Contact forces on a line: energy bounds for AAB, AAC and AABC with masses 1 : 2 : 4

Particles on a continuous line, at zero total momentum, have H = Σpᵢ²/2mᵢ − Σgᵢⱼ δ(xᵢ − xⱼ), with ħ = 1, masses m_A = 1, m_B = 2 and m_C = 4, and couplings g_AA = 2, g_AB = 4, g_AC = 1 and g_BC = 1. Like particles are bosons. Bound the bottom E of the spectrum of AAB, AAC and AABC, and test its stability.

Bounds given as decimals are rounded outwards (lower ones down, upper ones up), and decimal values of ε down. Percentages come from the printed numbers.

Pairs. If the kinetic energy is shared out as Σaᵢⱼpᵢⱼ², with pᵢⱼ conjugate to xᵢ − xⱼ, each attractive pair contributes at least −g²/4a. With μ the reduced mass, the naive a = 1/[2μ(N − 1)], for N particles, drops the pairs' overall motion, and Hall and Post's a = (mᵢ + mⱼ)/(2μΣm) does not. Their optimized version also mixes spectators' momenta into each pᵢⱼ (particles are numbered alphabetically). Percentages are gaps to the best upper bound, relative to its size.
For AAB, the attractive pairs AA and AB get a = (1/2, 3/8) and E ≥ −2 + 2 × (−32/3) = −70/3 (61%), or a = (1/2, 9/16) and E ≥ −2 + 2 × (−64/9) = −146/9 (12%). With p₁₂ = (p₁ − p₂)/2 and p₁₃ = (p₁ − p₃)/2 − (2/9)p₂, the shares can be a = (0.3610, 0.6124), rounded down, and E ≥ −15.84 (9.4%).
For AAC, the attractive pairs AA and AC get a = (1/2, 5/16) and E ≥ −2 + 2 × (−4/5) = −18/5 (51%), or a = (1/3, 25/48) and E ≥ −3 + 2 × (−12/25) = −99/25 (67%). With p₁₂ = (p₁ − p₂)/2 and p₁₃ = (p₁ − p₃)/2 − (1/16)p₂, the shares can be a = (0.7703, 0.3629), rounded down, and E ≥ −2.676 (13%).
For AABC, the attractive pairs AA, AB, AC and BC get a = (1/3, 1/4, 5/24, 1/8) and E ≥ −3 + 2 × (−16) + 2 × (−6/5) − 2 = −197/5 (109%), or a = (1/4, 9/32, 25/64, 9/32) and E ≥ −4 + 2 × (−128/9) + 2 × (−16/25) − 8/9 = −2596/75 (84%). With p₁₂ = (p₁ − p₂)/2, p₁₃ = (p₁ − p₃)/2 − (3/14)p₂ − (1/6)p₄, p₁₄ = (p₁ − p₄)/2 + (1/30)p₃ and p₃₄ = (p₃ − p₄)/2 + (9/46)(p₁ + p₂), the shares can be a = (0.3341, 0.5685, 0.1715, 0.1510), rounded down, and E ≥ −21.64 (15%).

Orderings. Cut space into the orderings of the particles, and split each contact's g into shares y and y′ for the two orderings that meet there. In one ordering, give the particles numbers u that step up by y from left to right. Completing the squares |∂ᵢΨ + 2mᵢuᵢΨ|², with Σmu shifted to 0, absorbs those shares and leaves the energy ε = −2[Σmu² − (Σmu)²/Σm], so E ≥ min ε. One choice is y = g/2. Another is Barta's, 2mᵢuᵢ = −∂ᵢ ln ψ for ψ = exp(−Σκᵢⱼ|xᵢ − xⱼ|) with κ = μg, and then ε is ψ's local energy. Mirror images are counted together.
For AAB, κ = 1 (AA) and 8/3 (AB).
ordering | ε for y = g/2 | 2mu from ψ | its ε
AAB | −27/2 | −11/3, −5/3, 16/3 | −137/9
ABA | −16 | −11/3, 0, 11/3 | −121/9
Halving is limited by ABA, where u = (0, 2, 4) and E ≥ −2[24 − 8²/4] = −16 (10%). Barta's choice is limited by AAB, and gives E ≥ −137/9 (5.1%).
For AAC, κ = 1 (AA) and 4/5 (AC).
ordering | ε for y = g/2 | 2mu from ψ | its ε
AAC | −11/3 | −9/5, 1/5, 8/5 | −49/25
ACA | −1 | −9/5, 0, 9/5 | −81/25
Halving is limited by AAC, where u = (0, 1, 3/2) and E ≥ −2[10 − 7²/6] = −11/3 (54%). Barta's choice is limited by ACA, and gives E ≥ −81/25 (36%).
For AABC, κ = 1 (AA), 8/3 (AB), 4/5 (AC) and 4/3 (BC).
ordering | ε for y = g/2 | 2mu from ψ | its ε
AABC | −103/4 | −67/15, −37/15, 4, 44/15 | −1357/75
AACB | −23/4 | −67/15, −37/15, 4/15, 20/3 | −24.14
ABAC | −41 | −67/15, −4/3, 43/15, 44/15 | −15.61
ABCA | −47/4 | −67/15, −4/3, 4/3, 67/15 | −20.62
ACAB | −79/4 | −67/15, −4/3, −13/15, 20/3 | −21.69
BAAC | −135/4 | −20/3, 13/15, 43/15, 44/15 | −16.68
Halving is limited by ABAC, where u = (0, 2, 4, 9/2) and E ≥ −2[105 − 26²/8] = −41 (118%). Barta's choice is limited by AACB, and gives E ≥ −24.14 (28%).

Best shares. Maximizing min ε, with y + y′ ≥ g at each contact, is a convex problem, whose solution is rounded here. The last column compares its multipliers with the orderings' probabilities in the best one-term trial state, each rounded so that they add up to 1. For AAB:
ordering | y | ε | probability
AAB | 1, 2.097 | −14.49 | 0.594 / 0.583
ABA | 1.903, 1.903 | −14.49 | 0.406 / 0.417
So E ≥ −14.49, and with six decimals in y, E ≥ −14.4876 (0.049%, 0.04 s).
For AAC:
ordering | y | ε | probability
AAC | 1, 0.225 | −2.402 | 0.616 / 0.667
ACA | 0.775, 0.775 | −2.403 | 0.384 / 0.333
So E ≥ −2.403, and with six decimals in y, E ≥ −2.402 (1.1%, 0.01 s).
For AABC:
ordering | y | ε | probability
AABC | 1, 2.14, −0.32 | −18.94 | 0.187 / 0.200
AACB | 1, 1.16, 1.32 | −18.88 | 0.132 / 0.111
ABAC | 1.92, 1.86, −0.79 | −19.00 | 0.195 / 0.226
ABCA | 1.97, 0.5, 1.79 | −18.91 | 0.210 / 0.186
ACAB | 1.71, −0.16, 2.03 | −19.02 | 0.145 / 0.125
BAAC | 2.08, 1, −0.71 | −18.98 | 0.131 / 0.152
So E ≥ −19.02, and with six decimals in y, E ≥ −18.96 (0.74%, 0.03 s).

Upper bounds. The state exp(−Σ c × gap between neighbours) is continuous if each rate c depends only on the two groups that the gap separates, and an ordering then has weight Π1/c, as does its mirror image.
For AAB, ψ has c = 11/3 (A|AB) and 16/3 (B|AA), and the weighted mean of its ε gives E ≤ −275/19. Rates (3.7, 5.3) give −14.4780, and a sum of six such terms gives −14.4805 (0.2 s).
For AAC, ψ has c = 9/5 (A|AC) and 8/5 (C|AA), and the weighted mean of its ε gives E ≤ −153/65. Rates (1.8, 1.8) give −2.370, and a sum of six such terms gives −2.377 (0.2 s).
For AABC, ψ has c = 67/15 (A|ABC), 20/3 (B|AAC), 44/15 (C|AAB), 104/15 (AA|BC) and 29/5 (AB|AC), and the weighted mean of its unrounded ε gives E ≤ −18.60. Rates (4.5, 6.7, 3.7, 7, 6.2) give −18.77, and a sum of six such terms gives −18.82 (1.7 s).

Result. The same method bounds the fragments, whose energies are the break-up thresholds. For AAB, −14.4876 ≤ E ≤ −14.4805. The thresholds obey E(AB) ≥ −16/3 and E(AA) ≥ −1, so AAB is stable by at least 9.1. For AAC, −2.402 ≤ E ≤ −2.377. The thresholds obey E(AA) ≥ −1 and E(AC) ≥ −2/5, so AAC is stable by at least 1.3. For AABC, −18.96 ≤ E ≤ −18.82. The thresholds obey E(AAB) ≥ −14.49, E(ABC) ≥ −7.57, E(AC) + E(AB) ≥ −5.74 and E(AAC) ≥ −2.41, and the rest are no lower than the last, so AABC is stable by at least 4.3.